# A lower bound on the energy of every unrestricted Hartree–Fock determinant with a given spin projection: 5 electrons in 5 orbitals of H₂B···H···OCH₃ with H1 1.17 Å from B and 2.25 Å from O

The reacting complex H₂B···H···OCH₃, with H1 1.17 Å from B and 2.25 Å from O, in a straight line. Its heavy atoms lie in the xy plane. We keep 5 electrons in 5 localized ROHF/cc-pVDZ orbitals of the doublet, and freeze the other 20. Filled in the mean field: 1 = σ(H1–B), 2 = pz(O). Half filled: 3 = p(O). Empty: 4 = pz(B), 5 = σ*(H1–B).

H = Σ h_pq E_pq + ½ Σ (pq|rs) (E_pq E_rs − δ_qr E_ps), where E_pq = a†_p↑ a_q↑ + a†_p↓ a_q↓. It is defined by these rounded integrals, in units of 5 millihartree, with h_pq = h_qp and (pq|rs) = (qp|rs) = (rs|pq). Any others are zero.
h11 = −367, h22 = −476, h33 = −474, h44 = −221, h55 = −198, h13 = 10, h15 = −33, h24 = 2, h35 = −9
(11|11) = 128, (11|22) = 41, (11|33) = 43, (11|44) = 81, (11|55) = 117, (22|22) = 155, (22|33) = 139, (22|44) = 30, (22|55) = 41, (33|33) = 154, (33|44) = 31, (33|55) = 43, (44|44) = 96, (44|55) = 83, (55|55) = 117
(13|13) = 1, (14|14) = 7, (15|15) = 27, (23|23) = 8, (35|35) = 1, (45|45) = 6
(11|13) = 5, (11|15) = 12, (11|35) = −2, (22|13) = −5, (22|15) = 7, (22|24) = −1, (22|35) = 6, (33|13) = −6, (33|15) = 8, (33|24) = −1, (33|35) = 7, (44|13) = 4, (44|15) = −14, (44|35) = −3, (55|13) = 4, (55|15) = 11, (55|35) = −2
(13|15) = −1, (14|34) = 1, (14|45) = −5, (15|35) = 1

Proved bounds are rounded outwards, and the gaps between them come from the printed numbers. Means, estimates and other approximate numbers below are rounded one at a time, so a list of them can miss its exact total in the last digit, and one that shows as zero may just be small.

Let E be the lowest energy of any single determinant with three up and two down electrons, whose orbitals are real combinations of these and may differ between the spins. A self-consistent field calculation finds only a stationary point. The aim is to prove how far below it the global minimum can be.

## The energy as a quadratic polynomial

A determinant is described by a density matrix γ for each spin, which is symmetric, has γ² = γ, and has the number of electrons as its trace. The mean-field determinant |22↑00⟩ has the energy −1358. If δ↑ and δ↓ are the changes in γ from it, and δ is their sum, the energy changes by exactly
Σ_σ tr F_σ δ_σ + ½ Σ (pq|rs) δ_pq δ_rs − ½ Σ_σ Σ (pr|qs) δ_σpq δ_σrs.
Its Fock matrix F_σpq = h_pq + Σ (pq|rs)(γ↑ + γ↓)_rs − Σ (pr|qs) γ_σrs is
for spin up: F11 = −115, F22 = −108, F33 = −119, F44 = 25, F55 = 133, F13 = 5, F15 = 1
for spin down: F11 = −114, F22 = −100, F33 = 35, F44 = 25, F55 = 134, F13 = −1, F15 = 1, F35 = 7
The exchange term makes this polynomial non-convex. But we may add Σ_σ tr Λ_σ (γ_σ² − γ_σ) for any symmetric matrices Λ, as that is zero for every determinant. It adds tr Λ δ² to the quadratic part. If that makes it positive definite, completing the square gives a lower bound. We settle for the first such bound that comes within 2 millihartree of our upper bound, if one does.

## The natural multipliers

To cancel the linear terms among the filled orbitals and among the empty ones, take Λ = γ (μ − F) γ + (1 − γ)(F − μ)(1 − γ), where μ is free because the trace of δ_σ is zero. That leaves only the elements of F between filled and empty orbitals, which vanish at a stationary point. Choose μ to make the quadratic part as positive as possible:
for spin up, μ = −18: Λ11 = 97, Λ22 = 90, Λ33 = 101, Λ44 = 43, Λ55 = 151, Λ13 = −5
for spin down, μ = −31: Λ11 = 83, Λ22 = 69, Λ33 = 66, Λ44 = 56, Λ55 = 165, Λ35 = 7

Two kinds of change are most likely to make the quadratic part negative, because they move the two spins oppositely and so cost no Coulomb energy. Let Δ = F_aa − F_ii, averaged over the spins that move. Rotating a filled orbital i towards an empty one a, with δ↑_ia = −δ↓_ia = x, gives 2x² (Δ − (ii|aa) − (ia|ia)). Moving occupation, with δ↑_aa = −δ↑_ii = −δ↓_aa = δ↓_ii = x, gives 2x² (Δ − ½ (ii|ii) − ½ (aa|aa) + (ia|ia)). When only one spin can move, either kind gives x² (Δ − (ii|aa) + (ia|ia)).

| i → a | Δ | bracket for rotating | bracket for moving occupation |
| --- | --- | --- | --- |
| 1 → 3, down only | 149 | 107 | 107 |
| 1 → 4 | 139.5 | 51.5 | 34.5 |
| 1 → 5 | 248 | 104 | 152.5 |
| 2 → 3, down only | 135 | 4 | 4 |
| 2 → 4 | 129 | 99 | 3.5 |
| 2 → 5 | 237.5 | 196.5 | 101.5 |
| 3 → 4, up only | 144 | 113 | 113 |
| 3 → 5, up only | 252 | 210 | 210 |

Here the quadratic part isn't positive. Its lowest eigenvalue, for tr δ↑² + tr δ↓² = 1, is about −0.24. For example, with the nonzero elements
δ↑23 = −3, δ↓23 = 10
it is −20. Either there is a lower determinant, or these multipliers are too weak to show that there isn't.

Going downhill numerically from 40 random starts finds nothing that is even a millihartree lower.

## Using the limits on the occupations

So far nothing says directly that each occupation lies between 0 and 1. The term (pp|pp) δ↑_pp δ↓_pp can then be negative even for a filled or an empty orbital, by taking one spin's occupation outside that range. But γ↑_pp γ↓_pp and (1 − γ↑_pp)(1 − γ↓_pp) are nonnegative, so we may subtract multiples of them, which cancels part of that term. Tuning for the most positive quadratic part, with a penalty on large multiples, and then rounding, subtract
28 γ↑44 γ↓44

Use the same rule for Λ. Choose μ to make the quadratic part as positive as possible, and round:
for spin up, μ = 7: Λ11 = 122, Λ22 = 115, Λ33 = 126, Λ44 = 18, Λ55 = 126, Λ13 = −5
for spin down, μ = −32: Λ11 = 82, Λ22 = 68, Λ33 = 67, Λ44 = 57, Λ55 = 166, Λ35 = 7

An exact Cholesky factorization shows that the quadratic part is positive definite on traceless δ↑ and δ↓. Its lowest eigenvalue, for tr δ↑² + tr δ↓² = 1, is about 0.44. Completing the square on the linear terms that remain puts the polynomial's minimum at most 0.05 below −1358, so E ≥ −1358.05.

## What correlation adds

Let E′ be the lowest energy of any state of 5 electrons.

H is small enough to diagonalize numerically, so we use the ground state and its energy to choose a short trial state, allowing up to six configurations and 20 determinants in all. For an upper bound, mix these configurations, where |22↑00⟩ means a†_1↑ a†_1↓ a†_2↑ a†_2↓ a†_3↑ acting on the vacuum, and so on:
φ1 = |22↑00⟩
φ2 = |02↑02⟩
φ3 = |02↑20⟩
The determinant |22↑00⟩ has the energy −2·367 − 2·476 − 474 + 128 + 155 + 4·41 + 2·43 + 2·139 − 1 − 8 = −1358. By the Slater–Condon rules, the lower triangle of ⟨φi|H + 1358|φj⟩ is
φ1: 0
φ2: 27, 327
φ3: 7, 6, 193
Take ψ′ = 50 φ1 − 4 φ2 − 2 φ3. Then ⟨ψ′|H + 1358|ψ′⟩ = −6100 and ⟨ψ′|ψ′⟩ = 2520, so E′ ≤ −1358 − 6100/2520 ≤ −1360.42.

So no such determinant comes within 2.37 of the true energy.

## Result

So −1358.05 ≤ E ≤ −1358.00 is proved for this Hamiltonian. No such determinant is more than 0.05 below the mean-field one.

# The same method for 5 electrons in 5 orbitals of H₂B···H···OCH₃ with H1 1.28 Å from B and 1.36 Å from O

The reacting complex H₂B···H···OCH₃, with H1 1.28 Å from B and 1.36 Å from O, in a straight line. Its heavy atoms lie in the xy plane. We keep 5 electrons in 5 localized ROHF/cc-pVDZ orbitals of the doublet, and freeze the other 20. Filled in the mean field: 1 = σ(H1–B), 2 = pz(O). Half filled: 3 = sp(B) + p(O). Empty: 4 = pz(B), 5 = σ*(H1–B).

H = Σ h_pq E_pq + ½ Σ (pq|rs) (E_pq E_rs − δ_qr E_ps), where E_pq = a†_p↑ a_q↑ + a†_p↓ a_q↓. It is defined by these rounded integrals, in units of 5 millihartree, with h_pq = h_qp and (pq|rs) = (qp|rs) = (rs|pq). Any others are zero.
h11 = −442, h22 = −515, h33 = −488, h44 = −241, h55 = −266, h13 = 65, h15 = −41, h24 = 8, h35 = −43
(11|11) = 117, (11|22) = 68, (11|33) = 78, (11|44) = 75, (11|55) = 114, (22|22) = 154, (22|33) = 127, (22|44) = 38, (22|55) = 67, (33|33) = 131, (33|44) = 47, (33|55) = 77, (44|44) = 96, (44|55) = 79, (55|55) = 118
(12|12) = 1, (13|13) = 17, (14|14) = 5, (15|15) = 26, (23|23) = 7, (25|25) = 1, (34|34) = 1, (35|35) = 10, (45|45) = 5
(11|13) = 11, (11|15) = 17, (11|24) = 1, (11|35) = −2, (22|13) = −27, (22|15) = 6, (22|24) = −5, (22|35) = 23, (33|13) = −24, (33|15) = 6, (33|24) = −4, (33|35) = 21, (44|13) = 15, (44|15) = −10, (44|24) = 2, (44|35) = −11, (55|13) = 9, (55|15) = 18, (55|35) = −2
(12|14) = 1, (12|23) = −2, (12|25) = −1, (13|15) = −3, (13|24) = 2, (13|35) = −11, (14|34) = 3, (14|45) = −5, (15|35) = 5, (23|25) = 2, (24|35) = −1, (34|45) = −2

Let E be the lowest energy of any single determinant with three up and two down electrons, whose orbitals are real combinations of these and may differ between the spins.

## The energy as a quadratic polynomial

The mean-field determinant |22↑00⟩ has the energy −1475.
Its Fock matrix F_σpq = h_pq + Σ (pq|rs)(γ↑ + γ↓)_rs − Σ (pr|qs) γ_σrs is
for spin up: F11 = −129, F22 = −106, F33 = −102, F44 = 26, F55 = 136, F13 = 24, F15 = 6
for spin down: F11 = −112, F22 = −99, F33 = 29, F44 = 27, F55 = 146, F15 = −5, F35 = 21

## The natural multipliers

Choose μ to make the quadratic part as positive as possible:
for spin up, μ = −9: Λ11 = 120, Λ22 = 97, Λ33 = 93, Λ44 = 35, Λ55 = 145, Λ13 = −24
for spin down, μ = −33: Λ11 = 79, Λ22 = 66, Λ33 = 62, Λ44 = 60, Λ55 = 179, Λ35 = 21

| i → a | Δ | bracket for rotating | bracket for moving occupation |
| --- | --- | --- | --- |
| 1 → 3, down only | 141 | 80 | 80 |
| 1 → 4 | 147 | 67 | 45.5 |
| 1 → 5 | 261.5 | 121.5 | 170 |
| 2 → 3, down only | 128 | 8 | 8 |
| 2 → 4 | 129 | 91 | 4 |
| 2 → 5 | 243.5 | 175.5 | 108.5 |
| 3 → 4, up only | 128 | 82 | 82 |
| 3 → 5, up only | 238 | 171 | 171 |

Here the quadratic part isn't positive. Its lowest eigenvalue, for tr δ↑² + tr δ↓² = 1, is about −2.1. For example, with the nonzero elements
δ↑23 = −1, δ↓12 = −1, δ↓23 = 3
it is −22. Either there is a lower determinant, or these multipliers are too weak to show that there isn't.

## A lower determinant

Going downhill numerically from 40 random starts, and keeping the lowest result, leads to these orbitals, as unnormalized combinations of orbitals 1 to 5:
for spin up: (1, 0, 0, 0, −0.05), (0, 1, 0, 0, 0) and (0, 0, 1, 0, −0.01)
for spin down: (1, 0, −0.02, 0, 0.05) and (0, 1, 0, 0, 0)
Its occupations are about (1.99, 2.00, 1.00, 0.00, 0.01), and its mean of S² is about 0.76. Evaluating its energy exactly gives E ≤ −1475.53, which is about 0.53 below the mean field.

Its Fock matrix, which the working uses unrounded, has these elements, apart from any that round to zero:
for spin up: F11 = −127.6, F22 = −105.4, F33 = −102.1, F44 = 25.1, F55 = 137.2, F13 = 23.3, F15 = 13.1, F24 = −0.1, F35 = 1.8
for spin down: F11 = −113.4, F22 = −98.4, F33 = 29.7, F44 = 27.3, F55 = 143.9, F13 = 1.7, F15 = −12, F24 = −0.1, F35 = 20.5

With the same rule for Λ about this determinant, the best choice is μ = −12 for spin up and μ = −31 for spin down.

The quadratic part's lowest eigenvalue is then about −1.8, which isn't enough.

## Using the limits on the occupations

Tuning for the most positive quadratic part, with a penalty on large multiples, and then rounding, subtract
3(1 − γ↑22)(1 − γ↓22) + 31 γ↑44 γ↓44

With the same rule for Λ about this determinant, the best choice is μ = 8 for spin up and μ = −32 for spin down.

The quadratic part's lowest eigenvalue is then about −0.76, which isn't enough.

## Tuning all the multipliers

Large enough multipliers always make the quadratic part positive, but they leave a linear term, and completing the square then costs something. Tuning all the multipliers numerically for the best bound, with a safety margin so that the quadratic part stays positive when they are rounded, gives
for spin up: Λ11 = 135.7, Λ22 = 113, Λ33 = 109.7, Λ44 = 17.8, Λ55 = 130.4, Λ13 = −23.1, Λ35 = 1.4
for spin down: Λ11 = 82.4, Λ22 = 66.7, Λ33 = 61.6, Λ44 = 59.1, Λ55 = 176, Λ13 = −5.3, Λ15 = −4.3, Λ35 = 20.3
and, in place of any earlier ones, the nonnegative products to subtract are 6.4(1 − γ↑22)(1 − γ↓22) + 32.2 γ↑44 γ↓44.

An exact Cholesky factorization shows that the quadratic part is positive definite on traceless δ↑ and δ↓. Its lowest eigenvalue, for tr δ↑² + tr δ↓² = 1, is about 0.30. Completing the square on the linear terms that remain puts the polynomial's minimum at most 0.02 below −1475.53, so E ≥ −1475.55.

## What correlation adds

Let E′ be the lowest energy of any state of 5 electrons.

H is small enough to diagonalize numerically, so we use the ground state and its energy to choose a short trial state, allowing up to six configurations and 20 determinants in all. For an upper bound, mix these configurations, where |↑2↓0↑⟩ means a†_1↑ a†_2↑ a†_2↓ a†_3↓ a†_5↑ acting on the vacuum, and so on:
φ1 = |22↑00⟩
φ2 = |02↑02⟩
φ3 = |↑2↑0↓⟩ − 2|↑2↓0↑⟩ + |↓2↑0↑⟩
φ4 = |↑2002⟩
φ5 = |02↑20⟩
φ6 = |↑↑2↓0⟩ − |↑↓2↑0⟩
The determinant |22↑00⟩ has the energy −2·442 − 2·515 − 488 + 117 + 154 + 4·68 + 2·78 + 2·127 − 2·1 − 17 − 7 = −1475. By the Slater–Condon rules, the lower triangle of ⟨φi|H + 1475|φj⟩ is
φ1: 0
φ2: 26, 354
φ3: 33, −33, 1047
φ4: −5, 26, −9, 346
φ5: 5, 5, 0, 0, 217
φ6: −4, 0, −6, 0, 0, 178
Take ψ′ = 50 φ1 − 4 φ2 − 2 φ3 + φ4 − φ5 + φ6. Then ⟨ψ′|H + 1475|ψ′⟩ = −8443 and ⟨ψ′|ψ′⟩ = 2544, so E′ ≤ −1475 − 8443/2544 ≤ −1478.31.

So no such determinant comes within 2.76 of the true energy.

## Result

So −1475.55 ≤ E ≤ −1475.53 is proved for this Hamiltonian. No such determinant is more than 0.02 below the one that was found.

# The same method for 5 electrons in 5 orbitals of H₂B···H···OCH₃ with H1 1.39 Å from B and 1.19 Å from O

The reacting complex H₂B···H···OCH₃, with H1 1.39 Å from B and 1.19 Å from O, in a straight line. Its heavy atoms lie in the xy plane. We keep 5 electrons in 5 localized ROHF/cc-pVDZ orbitals of the doublet, and freeze the other 20. Filled in the mean field: 1 = σ(B–H1–O), 2 = pz(O). Half filled: 3 = sp(B) − p(O). Empty: 4 = pz(B), 5 = σ*(B–H1–O).

H = Σ h_pq E_pq + ½ Σ (pq|rs) (E_pq E_rs − δ_qr E_ps), where E_pq = a†_p↑ a_q↑ + a†_p↓ a_q↓. It is defined by these rounded integrals, in units of 5 millihartree, with h_pq = h_qp and (pq|rs) = (qp|rs) = (rs|pq). Any others are zero.
h11 = −523, h22 = −528, h33 = −421, h44 = −240, h55 = −307, h13 = 90, h15 = 9, h24 = 12, h35 = 80
(11|11) = 117, (11|22) = 96, (11|33) = 96, (11|44) = 61, (11|55) = 113, (22|22) = 152, (22|33) = 93, (22|44) = 39, (22|55) = 83, (33|33) = 93, (33|44) = 65, (33|55) = 93, (44|44) = 96, (44|55) = 72, (55|55) = 120
(12|12) = 4, (13|13) = 31, (14|14) = 2, (15|15) = 24, (23|23) = 4, (25|25) = 2, (34|34) = 4, (35|35) = 19, (45|45) = 4
(11|13) = −9, (11|15) = −16, (11|24) = −2, (11|35) = −14, (22|13) = −38, (22|15) = 8, (22|24) = −6, (22|35) = −31, (33|13) = −9, (33|15) = 3, (33|24) = −2, (33|35) = −10, (44|13) = 18, (44|15) = 3, (44|24) = 2, (44|35) = 17, (55|13) = 2, (55|15) = −19, (55|24) = −1, (55|35) = −7
(12|14) = 1, (12|23) = −4, (12|25) = 2, (12|34) = 1, (13|15) = −8, (13|24) = 3, (13|35) = 20, (14|34) = 3, (14|45) = 2, (15|24) = −1, (15|35) = 1, (23|25) = −2, (24|35) = 2, (34|45) = 3

Let E be the lowest energy of any single determinant with three up and two down electrons, whose orbitals are real combinations of these and may differ between the spins.

## The energy as a quadratic polynomial

The mean-field determinant |22↑00⟩ has the energy −1535.
Its Fock matrix F_σpq = h_pq + Σ (pq|rs)(γ↑ + γ↓)_rs − Σ (pr|qs) γ_σrs is
for spin up: F11 = −153, F22 = −99, F33 = −78, F44 = 19, F55 = 133, F13 = 9, F15 = −10, F24 = −1
for spin down: F11 = −122, F22 = −95, F33 = 15, F44 = 23, F55 = 152, F15 = 10, F24 = −1, F35 = −10

## The natural multipliers

Choose μ to make the quadratic part as positive as possible:
for spin up, μ = −25: Λ11 = 128, Λ22 = 74, Λ33 = 53, Λ44 = 44, Λ55 = 158, Λ13 = −9
for spin down, μ = −26: Λ11 = 96, Λ22 = 69, Λ33 = 41, Λ44 = 49, Λ55 = 178, Λ35 = −10

| i → a | Δ | bracket for rotating | bracket for moving occupation |
| --- | --- | --- | --- |
| 1 → 3, down only | 137 | 72 | 72 |
| 1 → 4 | 158.5 | 95.5 | 54 |
| 1 → 5 | 280 | 143 | 185.5 |
| 2 → 3, down only | 110 | 21 | 21 |
| 2 → 4 | 118 | 79 | −6 |
| 2 → 5 | 239.5 | 154.5 | 105.5 |
| 3 → 4, up only | 97 | 36 | 36 |
| 3 → 5, up only | 211 | 137 | 137 |

Here the quadratic part isn't positive. Its lowest eigenvalue, for tr δ↑² + tr δ↓² = 1, is about −4.8. For example, with the nonzero elements
δ↑12 = 1, δ↑23 = −2, δ↓12 = −2, δ↓23 = 3
it is −5. Either there is a lower determinant, or these multipliers are too weak to show that there isn't.

## A lower determinant

Going downhill numerically from 40 random starts, and keeping the lowest result, leads to these orbitals, as unnormalized combinations of orbitals 1 to 5:
for spin up: (1, 0, 0, 0, 0.07), (0, 1, 0, 0.01, 0) and (0, 0, 1, 0, 0)
for spin down: (1, 0, 0.01, 0, −0.07) and (0, 1, 0, 0.01, 0)
Its occupations are about (1.99, 2.00, 1.00, 0.00, 0.01), and its mean of S² is about 0.77. Evaluating its energy exactly gives E ≤ −1536.41, which is about 1.41 below the mean field.

Its Fock matrix, which the working uses unrounded, has these elements, apart from any that round to zero:
for spin up: F11 = −150.6, F22 = −100.2, F33 = −81, F44 = 19.2, F55 = 135.3, F13 = 11.3, F15 = −19.8, F24 = −1.3, F35 = 0.3
for spin down: F11 = −123.9, F22 = −95.6, F33 = 17.7, F44 = 23.7, F55 = 148.9, F13 = −2, F15 = 19.5, F24 = −1.3, F35 = −9.4

With the same rule for Λ about this determinant, the best choice is μ = −26 for spin up and μ = −25 for spin down.

The quadratic part's lowest eigenvalue is then about −3.8, which isn't enough.

## Using the limits on the occupations

Tuning for the most positive quadratic part, with a penalty on large multiples, and then rounding, subtract
18(1 − γ↑22)(1 − γ↓22) + 39 γ↑44 γ↓44

Use the same rule for Λ. Choose μ to make the quadratic part as positive as possible, and round:
for spin up, μ = −1: Λ11 = 150.9, Λ22 = 99.2, Λ33 = 80, Λ44 = 20.2, Λ55 = 137.7, Λ13 = −11.3, Λ15 = 0.9, Λ24 = 0.8, Λ35 = −0.8
for spin down, μ = −27: Λ11 = 98.7, Λ22 = 68.6, Λ33 = 44.7, Λ44 = 50.7, Λ55 = 176.9, Λ13 = −0.1, Λ15 = 5.6, Λ24 = 0.2, Λ35 = −9.6

An exact Cholesky factorization shows that the quadratic part is positive definite on traceless δ↑ and δ↓. Its lowest eigenvalue, for tr δ↑² + tr δ↓² = 1, is about 0.66. Completing the square on the linear terms that remain puts the polynomial's minimum at most 0.02 below −1536.41, so E ≥ −1536.43.

## What correlation adds

Let E′ be the lowest energy of any state of 5 electrons.

H is small enough to diagonalize numerically, so we use the ground state and its energy to choose a short trial state, allowing up to six configurations and 20 determinants in all. For an upper bound, mix these configurations, where |↑2↓0↑⟩ means a†_1↑ a†_2↑ a†_2↓ a†_3↓ a†_5↑ acting on the vacuum, and so on:
φ1 = |22↑00⟩
φ2 = |↑2↑0↓⟩ − 2|↑2↓0↑⟩ + |↓2↑0↑⟩
φ3 = |02↑02⟩
φ4 = |0220↑⟩
φ5 = |↑↑2↓0⟩ − |↑↓2↑0⟩
The determinant |22↑00⟩ has the energy −2·523 − 2·528 − 421 + 117 + 152 + 4·96 + 2·96 + 2·93 − 2·4 − 31 − 4 = −1535. By the Slater–Condon rules, the lower triangle of ⟨φi|H + 1535|φj⟩ is
φ1: 0
φ2: −60, 1302
φ3: 24, 60, 393
φ4: 8, −30, −3, 270
φ5: −6, 12, 0, −2, 314
Take ψ′ = 100 φ1 + 5 φ2 − 7 φ3 − 2 φ4 + 2 φ5. Then ⟨ψ′|H + 1535|ψ′⟩ = −48485 and ⟨ψ′|ψ′⟩ = 10211, so E′ ≤ −1535 − 48485/10211 ≤ −1539.74.

So no such determinant comes within 3.31 of the true energy.

## Result

So −1536.43 ≤ E ≤ −1536.41 is proved for this Hamiltonian. No such determinant is more than 0.02 below the one that was found.